Proving Temple's hypothesis for ¹Σ⁺, ³Σ⁺ and ³Π in CB⁹⁺ at R = 1.25 bohr

Two electrons move in the continuum around fixed nuclei: C and B are a distance R apart, where R = 1.25. In atomic units Ĥ = h₁ + h₂ + 1/r₁₂, with h = −∇²/2 − 6/r_C − 5/r_B. Energies omit the nuclear repulsion, 30/1.25 = 24. The point group is C∞v, of whose rotations about the z axis only multiples of 45° are used to sort the states. In each of the sectors ¹Σ⁺ (totally symmetric), ³Σ⁺ and ³Π (transforming like x), the levels are E₀ ≤ E₁ ≤ …, with each multiplet counted once. How much repulsion must a bound on E₁ keep for Temple's inequality to bound E₀?

Bounds are rounded outwards (lower ones and ρ down, upper ones up). Gaps and widths come from the printed numbers, and the gaps are rounded up.

For a normalized ψ of K symmetrized correlated Gaussians, λ = ⟨Ĥ⟩ is an upper bound and r = (Ĥ − λ)ψ is the residual. If λ < ρ ≤ E₁, then (Ĥ − E₀)(Ĥ − ρ) ≥ 0, which gives Temple's E₀ ≥ λ − ‖r‖²/(ρ − λ). Even with half its kinetic energy, h is certified to stay above −46. So with T the electrons' kinetic energy and any s > 0, Ĥ + c ≥ (T + s)/2 for c = 92 + s/2. Dividing the product by Ĥ + c discounts the residual's short wavelengths, and gives the weighted bound E₀ ≥ λ − μ(ρ + c)/(ρ − λ) for a certified μ ≥ 2⟨r|(T + s)⁻¹|r⟩. Both norms are rounded up far enough to cover the rounding of λ.

The states of h below −2.73 are counted by the eigenvalues above 1 of its Birman–Schwinger kernel. Expanding that in 1300 Sturmians, with a bound on the rest, shows that eigenvalue number 32 is at most 0.976, so there are only 31: 11×σ + 6×π + 3×δ + φ. Gaussian orbitals |i⟩ approximate those, and 4×σ + 2×π more, marked °, allow for correlation. Bounds on their residuals prove h ≥ Σ eᵢ|i⟩⟨i| − 2.73(1 − P), where P projects on all 39. These are the main ones used below, with their radius about the centre of charge, their mean inverse distance from each kind of centre (which shows where they sit) and their e:

orbital | √⟨r²⟩ | ⟨1/r_C⟩ | ⟨1/r_B⟩ | e
1σ | 0.627 | 5.98 | 0.81 | −22.026
2σ | 0.740 | 0.84 | 4.96 | −17.359
3σ | 0.703 | 1.64 | 1.52 | −9.390
1π | 0.907 | 1.40 | 0.99 | −8.545
4σ | 1.3 | 1.56 | 0.64 | −7.416
2π | 1.1 | 1.05 | 1.23 | −6.739
5σ | 1.4 | 0.68 | 1.35 | −6.422
6σ | 1.3 | 1.04 | 1.08 | −4.685
7σ | 1.7 | 0.81 | 0.82 | −4.671
3π | 1.8 | 0.74 | 0.62 | −4.543
4π | 1.6 | 0.79 | 0.81 | −4.145
5π | 2.1 | 0.61 | 0.65 | −3.692
10σ | 2.5 | 0.60 | 0.62 | −2.872
7π° | 1.3 | 1.21 | 2.12 | −1.516
8π° | 1.3 | 2.29 | 1.12 | −1.330
14σ° | 1.2 | 2.96 | 3.32 | 0.008

Without repulsion a configuration has its bare energy, the sum of its e. A state with an electron outside P is only known to lie above −22.026 − 2.73 = −24.756, a ceiling on every bound from these orbitals. Bazley's projection restores part of the repulsion: by Cauchy–Schwarz, 1/r₁₂ is at least the operator that is (Q r₁₂ Q)⁻¹ on a set Q of configurations and 0 elsewhere, so that replacement lowers every level. A bound is set either by an eigenvalue of the matrix inside Q or by something left outside. Q starts from the lowest two configurations. Each later step adds the lowest one outside if that holds the bound down, and otherwise the one that gains most at that step. The first few give a certificate: with their bare energies D on a diagonal and a rounded matrix M ≥ Q r₁₂ Q, completing squares in D + M⁻¹ − x leaves as many negative ones as there are eigenvalues below x. That is done with the exact M⁻¹ and shown rounded, without terms under 0.0005, and rounding M and x can leave it a little below the table's row for the same configurations. The conclusions use each table's last row, and not these short certificates. Each table also shows how far below λ the two bounds on E₀ fall with that ρ, rounded up.

¹Σ⁺ has 15·16/2 (σ⊗σ) + 8·9/2 (π⊗π) + 3·4/2 (δ⊗δ) + 1·2/2 (φ⊗φ) = 163 configurations. With K = 128 (13 s), λ = −40.478651, ‖r‖² = 7.54, s = 20, c = 102 and μ = 1.23×10⁻⁵.

added to Q | its bare energy | ρ set by | ρ | ρ − λ | Temple gap | weighted gap
nothing |  | 1σ 2σ | −39.385 | 1.093651 | 6.90 | 0.000705
(1σ)² | −22.026 − 22.026 = −44.052 | 1σ 2σ | −39.385 | 1.093651 | 6.90 | 0.000705
1σ 2σ | −22.026 − 17.359 = −39.385 | Q's matrix | −38.586 | 1.892651 | 3.99 | 0.000413
1σ 3σ | −22.026 − 9.390 = −31.416 | Q's matrix | −38.572 | 1.906651 | 3.96 | 0.000410
1σ 5σ | −22.026 − 6.422 = −28.448 | Q's matrix | −38.568 | 1.910651 | 3.95 | 0.000409
2σ 3σ | −17.359 − 9.390 = −26.749 | Q's matrix | −38.564 | 1.914651 | 3.94 | 0.000408
2σ 4σ | −17.359 − 7.416 = −24.775 | Q's matrix | −38.561 | 1.917651 | 3.94 | 0.000407
all 163 |  | Q's matrix | −38.540 | 1.938651 | 3.89 | 0.000403

Dropping the repulsion already gives ρ > λ. For the first three, with x = −38.573:

rows of M | rows of M⁻¹, to four decimals | diagonal of D + M⁻¹ − x
0.368  −0.042  −0.072 | 2.7806  0.1186  0.2538 | −2.6984
−0.042  1.261  −0.129 | 0.1186  0.8106  0.1332 | −0.0014
−0.072  −0.129  0.849 | 0.2538  0.1332  1.2196 | 8.3766

The quadratic form is about 8.377(v₃ + 0.030v₁ + 0.016v₂)² − 2.706(v₁ − 0.042v₂)² + 0.0013v₂². Outside Q nothing is below (2σ)² at −34.718, so E₁ ≥ −38.573, against the table's −38.572.

³Σ⁺ has 15·14/2 (σ⊗σ) + 8·7/2 (π⊗π) + 3·2/2 (δ⊗δ) = 136 configurations. With K = 256 (44 s), λ = −38.5455303, ‖r‖² = 4.61, s = 20, c = 102 and μ = 3.36×10⁻⁶.

added to Q | its bare energy | ρ set by | ρ | ρ − λ | Temple gap | weighted gap
nothing |  | 1σ 3σ | −31.42 | 7.1255303 | 0.647 | 0.0000333
1σ 2σ | −22.026 − 17.359 = −39.385 | 1σ 3σ | −31.42 | 7.1255303 | 0.647 | 0.0000333
1σ 3σ | −22.026 − 9.390 = −31.416 | Q's matrix | −30.28 | 8.2655303 | 0.558 | 0.0000292
1σ 6σ | −22.026 − 4.685 = −26.711 | Q's matrix | −30.26 | 8.2855303 | 0.557 | 0.0000291
1σ 7σ | −22.026 − 4.671 = −26.697 | Q's matrix | −30.24 | 8.3055303 | 0.556 | 0.0000291
1σ 10σ | −22.026 − 2.872 = −24.898 | Q's matrix | −30.23 | 8.3155303 | 0.555 | 0.0000290
1σ 14σ° | −22.026 + 0.008 = −22.018 | Q's matrix | −30.22 | 8.3255303 | 0.554 | 0.0000290
all 136 |  | Q's matrix | −30.15 | 8.3955303 | 0.550 | 0.0000288

Dropping the repulsion already gives ρ > λ. For the first three, with x = −30.253:

rows of M | rows of M⁻¹, to four decimals | diagonal of D + M⁻¹ − x
1.267  −0.116  0.050 | 0.7991  0.1007  −0.0159 | −8.3329
−0.116  0.891  −0.185 | 0.1007  1.1682  0.1578 | 0.0052
0.050  −0.185  1.338 | −0.0159  0.1578  0.7698 | 4.3118

The quadratic form is about −8.333(v₁ − 0.012v₂ + 0.002v₃)² + 4.312(v₃ + 0.037v₂)² + 0.0007v₂². Outside Q nothing is below 1σ 4σ at −29.442, so E₁ ≥ −30.253.

³Π has 15·8 (σ⊗π) + 8·3 (π⊗δ) + 3·1 (δ⊗φ) = 147 configurations. With K = 256 (38 s), λ = −29.37368, ‖r‖² = 7.89, s = 20, c = 102 and μ = 8.70×10⁻⁵. This ψ also reaches ³Φ, which Bazley's bound puts above −24.856.

added to Q | its bare energy | ρ set by | ρ | ρ − λ | Temple gap | weighted gap
nothing |  | 1σ 2π | −28.765 | 0.60868 | 13.0 | 0.01047
1σ 1π | −22.026 − 8.545 = −30.571 | 1σ 2π | −28.765 | 0.60868 | 13.0 | 0.01047
1σ 2π | −22.026 − 6.739 = −28.765 | Q's matrix | −27.903 | 1.47068 | 5.37 | 0.00439
1σ 5π | −22.026 − 3.692 = −25.718 | Q's matrix | −27.881 | 1.49268 | 5.29 | 0.00432
1σ 8π° | −22.026 − 1.330 = −23.356 | Q's matrix | −27.857 | 1.51668 | 5.21 | 0.00426
1σ 4π | −22.026 − 4.145 = −26.171 | Q's matrix | −27.837 | 1.53668 | 5.14 | 0.00420
1σ 7π° | −22.026 − 1.516 = −23.542 | Q's matrix | −27.833 | 1.54068 | 5.13 | 0.00419
all 147 |  | Q's matrix | −27.804 | 1.56968 | 5.03 | 0.00412

Dropping the repulsion already gives ρ > λ. For the first three, with x = −27.883:

rows of M | rows of M⁻¹, to four decimals | diagonal of D + M⁻¹ − x
0.948  −0.249  −0.040 | 1.1170  0.2288  0.0480 | −1.5710
−0.249  1.269  −0.256 | 0.2288  0.8543  0.1058 | −0.0277
−0.040  −0.256  2.153 | 0.0480  0.1058  0.4779 | 2.6429

The quadratic form is about 2.643(v₃ + 0.018v₁ + 0.040v₂)² − 1.572(v₁ − 0.144v₂)² + 0.0008v₂². Outside Q nothing is below 1σ 3π at −26.569, so E₁ ≥ −27.883, against the table's −27.881.

Below, E₀ is enclosed by λ and the smallest gap. Separate Ritz calculations bound E₁ from above. The width of E₀'s enclosure is given relative to the ionization energy (the ion's ground energy, from a separate trial function, less this level's upper bound: −22.022 + 40.478 = 18.456 for ¹Σ⁺, −22.022 + 38.545 = 16.523 for ³Σ⁺, −22.022 + 29.373 = 7.351 for ³Π).

sector | leading configurations of E₀ → E₁ (uncertified) | E₀ | width | E₁ | E₁ − E₀
¹Σ⁺ | (1σ)² (98%) → 1σ 2σ (99%) | [−40.479054, −40.478651] | 0.0022% | [−38.54, −38.514] | [1.938, 1.966]
³Σ⁺ | 1σ 2σ (over 99%) → 1σ 3σ (99%) | [−38.5455591, −38.5455303] | 0.00017% | [−30.15, −30.105] | [8.395, 8.441]
³Π | 1σ 1π (96%) → 1σ 2π (95%) | [−29.37780, −29.37368] | 0.056% | [−27.804, −27.755] | [1.569, 1.623]

The second Ritz value of ψ's Gaussians, −30.068 in ³Σ⁺, is above E₁ and would be a false ρ. The lowest triplet is ³Σ⁺, as the same methods give ³Π ≥ −29.37780, ³Δ ≥ −26.418, ³Φ ≥ −24.856 and at least −24.756 in every other sector.